Charge transfer with five strictly correlated electrons on 10 sites of a square lattice

A finite lattice model has five electrons, at most one per site. The sites are A (0,0), B (0,1), C (4,0), D (4,1), E (3,2), F (4,2), G (4,3), H (5,3), J (4,4), K (5,4):

  A       C
  B       D
        E F
          G H
          J K

The Coulomb pair energy 36/r is rounded to w = 36, 25, 18, 16, 13, 12, 11, 10, 9, 9, 8, 7, 7, 6, 6, 6 at squared distances r² = 1, 2, 4, 5, 8, 9, 10, 13, 16, 17, 20, 25, 29, 32, 34, 41. For 0 ≤ x ≤ 0.8 the mean occupations are ρ = A 0.6, B 0.5, C 0.4, D 0.6, E 0.6, F 0.1 + x, G x, H 0.5, J 0.8 − x, K 0.9 − x. A plan is a mixture of configurations (lists of occupied sites) with these means, and V(x) is the least mean repulsion of any plan.

The pair energies are
   B C  D  E  F  G  H  J  K
A 36 9  9 10  8  7  6  6  6
B    9  9 11  9  8  7  7  6
C      36 16 18 12 11  9  9
D         25 36 18 16 12 11
E            36 25 16 16 13
F               36 25 18 16
G                  36 36 25
H                     25 36
J                        36

Lower bounds. For a potential u on the sites, let c be the least of repulsion minus summed u over the 252 configurations. Averaging over a plan gives V(x) ≥ c + Σ u_i ρ_i(x), a line of slope u_F + u_G − u_J − u_K. Each u below is optimal at the stated x, and a configuration that attains c is in brackets.
1. At x = 0, u = (0, 2, 6, 21, 8, 14, 21, 27, 24, 32) has c = 135 − 76 = 59 (ABDGK) and Σuρ = 83.7 − 21x, so V ≥ 142.7 − 21x.
2. At x = 0.8, u = (2, 5, 17, 49, 38, 67, 48, 26, 12, 0) has c = 176 − 171 = 5 (ABDFG) and Σuρ = 92 + 103x, so V ≥ 97 + 103x.
3. Lines 1 and 2 cross at x ≈ 0.37, where u = (1, 3, 12, 34, 20, 36, 22, 21, 0, 7) has c = 138 − 73 = 65 (ABCFH) and Σuρ = 59.7 + 51x, so V ≥ 124.7 + 51x.
4. Lines 1 and 3 cross at x = 0.25, where u = (0, 2, 8, 25, 16, 27, 19, 18, 11, 18) has c = 126 − 55 = 71 (ABCFK) and Σuρ = 65.5 + 17x, so V ≥ 136.5 + 17x.
5. Lines 2 and 3 cross at x ≈ 0.53, where u = (2, 5, 17, 43, 31, 54, 41, 20, 11, 0) has c = 176 − 145 = 31 (ABDFG) and Σuρ = 79.1 + 84x, so V ≥ 110.1 + 84x.
6. Lines 1 and 4 cross at x ≈ 0.16, where u = (0, 2, 8, 25, 16, 24, 36, 35, 31, 38) has c = 135 − 101 = 34 (ABDGK) and Σuρ = 107.7 − 9x, so V ≥ 141.7 − 9x.
7. Lines 3 and 4 cross at x ≈ 0.35, where u = (0, 2, 9, 29, 17, 31, 19, 18, 11, 18) has c = 126 − 60 = 66 (ABCFK) and Σuρ = 69.3 + 21x, so V ≥ 135.3 + 21x.
8. Lines 3 and 5 cross at x ≈ 0.44, where u = (2, 4, 15, 41, 24, 44, 27, 15, 4, 0) has c = 161 − 106 = 55 (ABDFH) and Σuρ = 63.3 + 67x, so V ≥ 118.3 + 67x.
9. Lines 2 and 5 cross at x ≈ 0.69, where u = (2, 5, 17, 43, 32, 56, 43, 21, 12, 0) has c = 176 − 149 = 27 (ABDFG) and Σuρ = 81.2 + 87x, so V ≥ 108.2 + 87x.
10. Lines 1 and 6 cross at x ≈ 0.08, where u = (0, 2, 7, 23, 9, 16, 22, 28, 24, 32) has c = 135 − 79 = 56 (ABDGK) and Σuρ = 86.6 − 18x, so V ≥ 142.6 − 18x.
11. Lines 3 and 7 cross at x ≈ 0.35, where u = (1, 3, 10, 30, 18, 32, 20, 19, 0, 7) has c = 138 − 65 = 73 (ABCFH) and Σuρ = 53.9 + 45x, so V ≥ 126.9 + 45x.
12. Lines 5 and 8 cross at x ≈ 0.48, where u = (5, 7, 18, 44, 27, 47, 33, 18, 7, 0) has c = 176 − 136 = 40 (ABDFG) and Σuρ = 75.6 + 73x, so V ≥ 115.6 + 73x.

Upper bounds. At both ends, and wherever the highest line changes, a plan attains it:
x = 0: 0.3 ADEJK + 0.2 BCEHK + 0.2 BDHJK + 0.1 ABDJK + 0.1 ACEHJ + 0.1 ACFJK costs 0.3·144 + 0.2·134 + 0.2·165 + 0.1·138 + 0.1·124 + 0.1·135 = 142.7.
Lines 1 and 10, x = 0.1/3 = 1/30: 0.3 ADEJK + 0.2 BCEHK + 1/6 BDHJK + 2/15 ACFJK + 1/15 ABDHJ + 1/15 ACEHJ + 1/30 ABDGK + 1/30 BDEJK costs 0.3·144 + 0.2·134 + (1/6)·165 + (2/15)·135 + (1/15)·133 + (1/15)·124 + (1/30)·135 + (1/30)·146 = 142.
Lines 10 and 6, x = 0.9/9 = 0.1: 0.2 ACEHJ + 0.2 ADEHK + 0.2 BDEJK + 0.1 ABDGK + 0.1 ACFJK + 0.1 BCFJK + 0.1 BDHJK costs 0.2·124 + 0.2·148 + 0.2·146 + 0.1·135 + 0.1·135 + 0.1·137 + 0.1·165 = 140.8.
Lines 6 and 4, x = 5.2/26 = 0.2: 0.3 ADEHJ + 0.3 BCFJK + 0.2 ADEHK + 0.1 ABDGK + 0.1 BCEGK costs 0.3·141 + 0.3·137 + 0.2·148 + 0.1·135 + 0.1·134 = 139.9.
Lines 4 and 7, x = 1.2/4 = 0.3: 0.3 BDEGK + 0.2 ACFHJ + 0.2 ADEHJ + 0.1 ABCFK + 0.1 ADEHK + 0.1 BCFJK costs 0.3·151 + 0.2·135 + 0.2·141 + 0.1·126 + 0.1·148 + 0.1·137 = 141.6.
Lines 7 and 11, x = 8.4/24 = 0.35: 0.35 BDEGK + 0.3 ACFHJ + 0.15 ADEHJ + 0.05 ABCFK + 0.05 ABDFK + 0.05 ADEHK + 0.05 BCEFK costs 0.35·151 + 0.3·135 + 0.15·141 + 0.05·126 + 0.05·146 + 0.05·148 + 0.05·143 = 142.65.
Lines 11 and 3, x = 2.2/6 = 11/30: 1/3 BDEGK + 0.3 ACFHJ + 2/15 ADEHJ + 1/15 ABDFK + 1/15 BCEFK + 1/30 ABCFH + 1/30 ADEGK + 1/30 ADEHK costs (1/3)·151 + 0.3·135 + (2/15)·141 + (1/15)·146 + (1/15)·143 + (1/30)·138 + (1/30)·149 + (1/30)·148 = 143.4.
Lines 3 and 8, x = 6.4/16 = 0.4: 0.4 BDEGK + 0.3 ACFHJ + 0.1 ABDFK + 0.1 ACEFH + 0.1 ADEHJ costs 0.4·151 + 0.3·135 + 0.1·146 + 0.1·155 + 0.1·141 = 145.1.
Lines 8 and 12, x = 2.7/6 = 0.45: 0.4 BDEGK + 0.25 ACFHJ + 0.15 ACEFH + 0.05 ABDFH + 0.05 ABDFJ + 0.05 ADEGK + 0.05 ADFHJ costs 0.4·151 + 0.25·135 + 0.15·155 + 0.05·161 + 0.05·150 + 0.05·149 + 0.05·161 = 148.45.
Lines 12 and 5, x = 5.5/11 = 0.5: 0.4 BDEGK + 0.2 ACEFH + 0.2 ACFHJ + 0.1 ABDFG + 0.1 ADFHJ costs 0.4·151 + 0.2·155 + 0.2·135 + 0.1·176 + 0.1·161 = 152.1.
Lines 5 and 9, x = 1.9/3 = 19/30: 4/15 ADEGH + 7/30 BDFGK + 0.2 ACEFH + 2/15 BCEFJ + 0.1 ABDFG + 1/30 ACFHJ + 1/30 BCFGK costs (4/15)·168 + (7/30)·174 + 0.2·155 + (2/15)·149 + 0.1·176 + (1/30)·135 + (1/30)·148 = 163.3.
Lines 9 and 2, x = 11.2/16 = 0.7: 0.2 ACEFG + 0.2 ADEGH + 0.2 BCEFH + 0.2 BDFGK + 0.1 ABDFG + 0.1 ADFHJ costs 0.2·177 + 0.2·168 + 0.2·158 + 0.2·174 + 0.1·176 + 0.1·161 = 169.1.
x = 0.8: 0.3 ACEFG + 0.2 BDFGH + 0.1 ABDFG + 0.1 ACEFH + 0.1 ADEGH + 0.1 BDEFH + 0.1 BDFGK costs 0.3·177 + 0.2·200 + 0.1·176 + 0.1·155 + 0.1·168 + 0.1·190 + 0.1·174 = 179.4.
Mixing neighbouring plans attains it in between, so V is exact throughout. Its greatest sag below its end-to-end chord is 16.12, and relative to that the largest gap was 53% with 2 lines, 20% with 3, 18% with 4, 5.9% with 5, 4.2% with 6 or 7 and 1.2% with 8 to 11.

At a kink two potentials are optimal, so their difference stops a combination of counts n from fluctuating:
x | slope | in every optimal plan
1/30 | −21 → −18 | 2n(DF) + n(CEGH) = 3
0.1 | −18 → −9 | 7n(G) + n(F) − n(K) − 5n(D) − 6n(C) − 7n(AB) = −13
0.2 | −9 → 17 | 3n(F) − 17n(GH) − 20n(JK) = −37, and also n(FGH) = 1
0.3 | 17 → 21 | 4n(DF) + n(CE) = 5
0.35 | 21 → 45 | n(JK) = 1
11/30 | 45 → 51 | 2n(DF) + n(CEGH) = 4
0.4 | 51 → 67 | 7n(F) + 6n(D) + 4n(G) + 3n(EJ) + 2n(C) − 7n(H) − 8n(K) = 5, and also n(HK) = 1
0.45 | 67 → 73 | n(G) − n(K) = 0
0.5 | 73 → 84 | 9n(G) + 8n(F) + 5n(EJ) + 3n(H) + n(K) − n(B) − 2n(A) = 14, and also n(AK) = 1
19/30 | 84 → 87 | 2n(FG) + n(EHJ) = 4
0.7 | 87 → 103 | 11n(F) + 6n(DE) + 5n(GH) = 22, and also n(DEF) = 2
For any bias b between −9 and 17, V(x) − bx is least at x = 0.2.